Bounds on the lowest ²Σu⁺ and ⁴Σu⁺ levels of LiH₄⁴⁺ (line, R = 1.5 bohr)

Three electrons move in the continuum around fixed nuclei: H(1), H(2), Li, H(3) and H(4) lie on a line in that order, with spacing R, where R = 1.5. In atomic units Ĥ = h₁ + h₂ + h₃ + 1/r₁₂ + 1/r₁₃ + 1/r₂₃, with h = −∇²/2 − 1/r_H(1) − 1/r_H(2) − 3/r_Li − 1/r_H(3) − 1/r_H(4). Energies omit the nuclear repulsion, 2·1/1.5 + 2·3/1.5 + 1/3 + 2·3/3 + 2·1/4.5 + 1/6 ≈ 8.278. The point group is D∞h, of whose rotations about the z axis only multiples of 45° are used to sort the states. In each of the sectors ²Σu⁺ (transforming like z) and ⁴Σu⁺, the levels are E₀ ≤ E₁ ≤ …, with each multiplet counted once. Enclose E₀.

Bounds are rounded outwards (lower ones and ρ down, upper ones up). Percentage gaps come from the printed numbers.

The simplest bound unites the centres. With the hydrogen-like g_A = −∇²/2 − 7/r_A, h = (1/7)g_H(1) + (1/7)g_H(2) + (3/7)g_Li + (1/7)g_H(3) + (1/7)g_H(4), so dropping the repulsion and filling each g's shells gives at least −55.125 for doublets (1s² 2s) and −36.75 for quartets (1s 2s 2p). The states of h below −1.26 are counted by the eigenvalues above 1 of its Birman–Schwinger kernel. Expanding that in 1925 Sturmians, with a bound on the rest, shows that eigenvalue number 24 is at most 0.987, so there are only 23: 5×σg + 4×σu + 3×πu + 2×πg + δg + δu. Gaussian orbitals |i⟩ approximate those, and 3×σg + πu + 2×σu + πg more allow for correlation. Bounds on their residuals prove h ≥ Σ eᵢ|i⟩⟨i| − 1.26(1 − P), where P projects on all 32. These are the main ones used below, with their radius about the centre of charge, their mean inverse distance from each kind of centre (which shows where they sit) and their e:

orbital | √⟨r²⟩ | ⟨1/r_H(1)⟩ | ⟨1/r_H(2)⟩ | ⟨1/r_Li⟩ | e
1σg | 0.580 | 0.33 | 0.67 | 3.00 | −6.506
1σu | 1.62 | 0.41 | 0.90 | 0.78 | −3.512
2σg | 1.90 | 0.45 | 0.84 | 0.80 | −3.229
1πu | 1.51 | 0.32 | 0.56 | 0.87 | −2.826
2σu | 2.8 | 0.67 | 0.51 | 0.52 | −2.352
3σg | 2.4 | 0.51 | 0.49 | 0.66 | −2.342
1πg | 2.4 | 0.36 | 0.51 | 0.50 | −2.031
4σg | 2.9 | 0.46 | 0.57 | 0.47 | −1.975
1δg | 2.5 | 0.28 | 0.40 | 0.49 | −1.753
3σu | 3.1 | 0.34 | 0.42 | 0.38 | −1.580
4σu | 3.8 | 0.40 | 0.44 | 0.47 | −1.374

Without repulsion a configuration has its bare energy, the sum of its e. Bazley's projection restores part of the repulsion: by Cauchy–Schwarz, 1/r₁₂ is at least the operator that is (Q r₁₂ Q)⁻¹ on a set Q of orbital pairs and 0 elsewhere. One use of it is to split Ĥ into pairs, as half the sum of hᵢ + hⱼ + 2/rᵢⱼ. Each term is then above −8.775 (³Σu⁺) as a triplet and −10.053 (¹Σg⁺) as a singlet. That gives (3/4)(−8.775 − 10.053) ≥ −14.121 for doublets, which have on average 3/2 pairs of each kind, and (3/2)(−8.775) ≥ −13.163 for quartets, whose three pairs are all triplets. With the three projected repulsions kept together, a state with an electron outside P is only known to lie above the other two electrons' bound plus that electron's −1.26. That is a ceiling on the bounds, at −11.443 − 1.26 = −12.703 for doublets and −9.363 − 1.26 = −10.623 for quartets. With all pairs in Q, the sectors with the lowest bounds are:

sector | lowest configuration | bare | configurations | E₀ ≥
²Σu⁺ | (1σg)² 1σu | −6.506 − 6.506 − 3.512 = −16.524 | 873 | −13.701
²Σg⁺ | (1σg)² 2σg | −6.506 − 6.506 − 3.229 = −16.241 | 877 | −13.554
²Πu | (1σg)² 1πu | −6.506 − 6.506 − 2.826 = −15.838 | 1084 | −12.947
²Πg | (1σg)² 1πg | −6.506 − 6.506 − 2.031 = −15.043 | 1079 | ceiling
²Δg | (1σg)² 1δg | −6.506 − 6.506 − 1.753 = −14.765 | 643 | ceiling
⁴Σu⁺ | 1σg 1σu 2σg | −6.506 − 3.512 − 3.229 = −13.247 | 367 | −11.693
⁴Πg | 1σg 1σu 1πu | −6.506 − 3.512 − 2.826 = −12.844 | 508 | −11.034
⁴Σg⁺ | 1σg 1σu 2σu | −6.506 − 3.512 − 2.352 = −12.370 | 347 | −10.934
⁴Πu | 1σg 2σg 1πu | −6.506 − 3.229 − 2.826 = −12.561 | 500 | −10.883
⁴Σg⁻ | 1σg (1πu)² | −6.506 − 2.826 − 2.826 = −12.158 | 243 | ceiling

The next bare energies in ²Σu⁺ are (1σg)² 2σu at −15.364, (1σg)² 3σu at −14.592 and (1σg)² 4σu at −14.386. The next bare energies in ⁴Σu⁺ are 1σg 1σu 3σg at −12.360, 1σg 2σg 2σu at −12.087 and 1σg 1σu 4σg at −11.993. With Q limited to pairs of the lowest orbitals (56 s in all), the ceiling and the first two levels' bounds are:

orbitals | ²Σu⁺ ceiling | E₀ ≥ | E₁ ≥ | ⁴Σu⁺ ceiling | E₀ ≥ | E₁ ≥
2 | −12.903 | −13.996 | −13.926 | −10.996 | −12.644 | −12.089
3 | −12.868 | −13.961 | −13.886 | −10.667 | −11.762 | −11.750
5 | −12.863 | −13.956 | −13.881 | −10.667 | −11.762 | −11.750
7 | −12.839 | −13.860 | −13.160 | −10.647 | −11.744 | −11.363
12 | −12.838 | −13.855 | −13.159 | −10.645 | −11.732 | −10.913
23 | −12.823 | −13.832 | −13.034 | −10.636 | −11.721 | −10.894
27 | −12.781 | −13.788 | −12.990 | −10.634 | −11.711 | −10.882
32 | −12.703 | −13.701 | −12.899 | −10.623 | −11.693 | −10.859

For a normalized ψ of K symmetrized correlated Gaussians, λ = ⟨Ĥ⟩ is an upper bound and r = (Ĥ − λ)ψ is the residual. If λ < ρ ≤ E₁, then (Ĥ − E₀)(Ĥ − ρ) ≥ 0, which gives Temple's E₀ ≥ λ − ‖r‖²/(ρ − λ). Even with half its kinetic energy, h is certified to stay above −12.9. So with T the electrons' kinetic energy and any s > 0, Ĥ + c ≥ (T + s)/2 for c = 38.7 + s/2. Dividing the product by Ĥ + c discounts the residual's short wavelengths, and gives the weighted bound E₀ ≥ λ − μ(ρ + c)/(ρ − λ) for a certified μ ≥ 2⟨r|(T + s)⁻¹|r⟩. Both norms are rounded up far enough to cover the rounding of λ.

²Σu⁺ has ρ = −12.899, s = 10 and c = 43.7:

K | λ | ‖r‖² | μ | Temple's bound | weighted bound | seconds
2 | −13.219 | 36.4 | 0.423 | −127.0 | −53.935 | 0.2
4 | −13.379 | 26.0 | 0.193 | −67.6 | −25.764 | 0.5
8 | −13.466 | 19.3 | 0.0973 | −47.6 | −18.752 | 1.2
16 | −13.509 | 13.1 | 0.0400 | −35.0 | −15.529 | 3.2
32 | −13.528 | 8.55 | 0.0137 | −27.2 | −14.199 | 8.6
64 | −13.533 | 4.15 | 0.00378 | −20.08 | −13.717 | 32
128 | −13.5353 | 2.25 | 0.000827 | −17.08 | −13.5754 | 120

In the last row ρ − λ = 0.6363, so the weighted bound subtracts 0.000827·30.801/0.6363 ≤ 0.0401.

⁴Σu⁺ has ρ = −10.859, s = 10 and c = 43.7:

K | λ | ‖r‖² | μ | Temple's bound | weighted bound | seconds
2 | −11.367 | 26.0 | 0.365 | −62.6 | −34.964 | 0.1
4 | −11.528 | 18.3 | 0.130 | −38.9 | −17.910 | 0.3
8 | −11.606 | 13.1 | 0.0723 | −29.2 | −14.785 | 0.7
16 | −11.644 | 8.24 | 0.0304 | −22.2 | −12.916 | 1.8
32 | −11.658 | 5.32 | 0.0101 | −18.32 | −12.074 | 8.8
64 | −11.663 | 3.32 | 0.00304 | −15.80 | −11.788 | 29
128 | −11.6648 | 1.66 | 0.000697 | −13.73 | −11.6933 | 100

In the last row ρ − λ = 0.8058, so the weighted bound subtracts 0.000697·32.841/0.8058 ≤ 0.0285.

Here are the lower bounds together. In brackets is each one's gap to the best upper bound, relative to the ionization energy (the ion's ground energy, from a separate trial function, less this level's upper bound: −11.295 + 13.535 = 2.240 for ²Σu⁺) and the mean electron repulsion (1.442 for ⁴Σu⁺).

method | ²Σu⁺ | ⁴Σu⁺
united centres | −55.125 (1857%) | −36.75 (1740%)
bare | −16.524 (133%) | −13.247 (110%)
pairs | −14.121 (26%) | −13.163 (104%)
Bazley, 32 orbitals | −13.701 (7.4%) | −11.693 (2.0%)
Temple | −17.08 (158%) | −13.73 (143%)
weighted | −13.5754 (1.8%) | −11.6933 (2.0%)
E₀ ∈ | [−13.5754, −13.5353] | [−11.693, −11.6648]

⁴Σu⁺ − ²Σu⁺ is in [1.8423, 1.9106], and the first row whose bound on ⁴Σu⁺ proves that order is "bare". Adding at least 8.277 for the centres puts ²Σu⁺ above −5.299, at least 2.423 above separated ground-state Li⁺ + H + H⁺ + H⁺ + H⁺ (at most −(3 − 5/16)² − 1/2 ≤ −7.722, by a screened 1s² trial function). Adding at least 8.277 for the centres puts ⁴Σu⁺ above −3.416, at least 2.084 above separated ground-state Li²⁺ + H + H + H⁺ + H⁺ (−9/2 − 1/2 − 1/2 = −5.5). With only ²Σg⁺ ≥ −13.554 from Bazley's projection, this does not prove ²Σu⁺ to be the lowest doublet. The lowest quartet is ⁴Σu⁺, as the same methods give ⁴Πg ≥ −11.034, ⁴Σg⁺ ≥ −10.934, ⁴Πu ≥ −10.883 and at least −10.623 in every other sector. The last trial functions have these means, which are not bounds (Σ runs over the electrons or their pairs, and equivalent centres are averaged):

state | kinetic energy | r₁₂ | Σ1/rᵢⱼ | Σ1/r_H(1) | Σ1/r_H(2) | Σ1/r_Li
²Σu⁺ | 8.137 | 1.72 | 2.638 | 1.173 | 2.153 | 5.886
⁴Σu⁺ | 6.898 | 2.57 | 1.442 | 1.318 | 2.290 | 4.263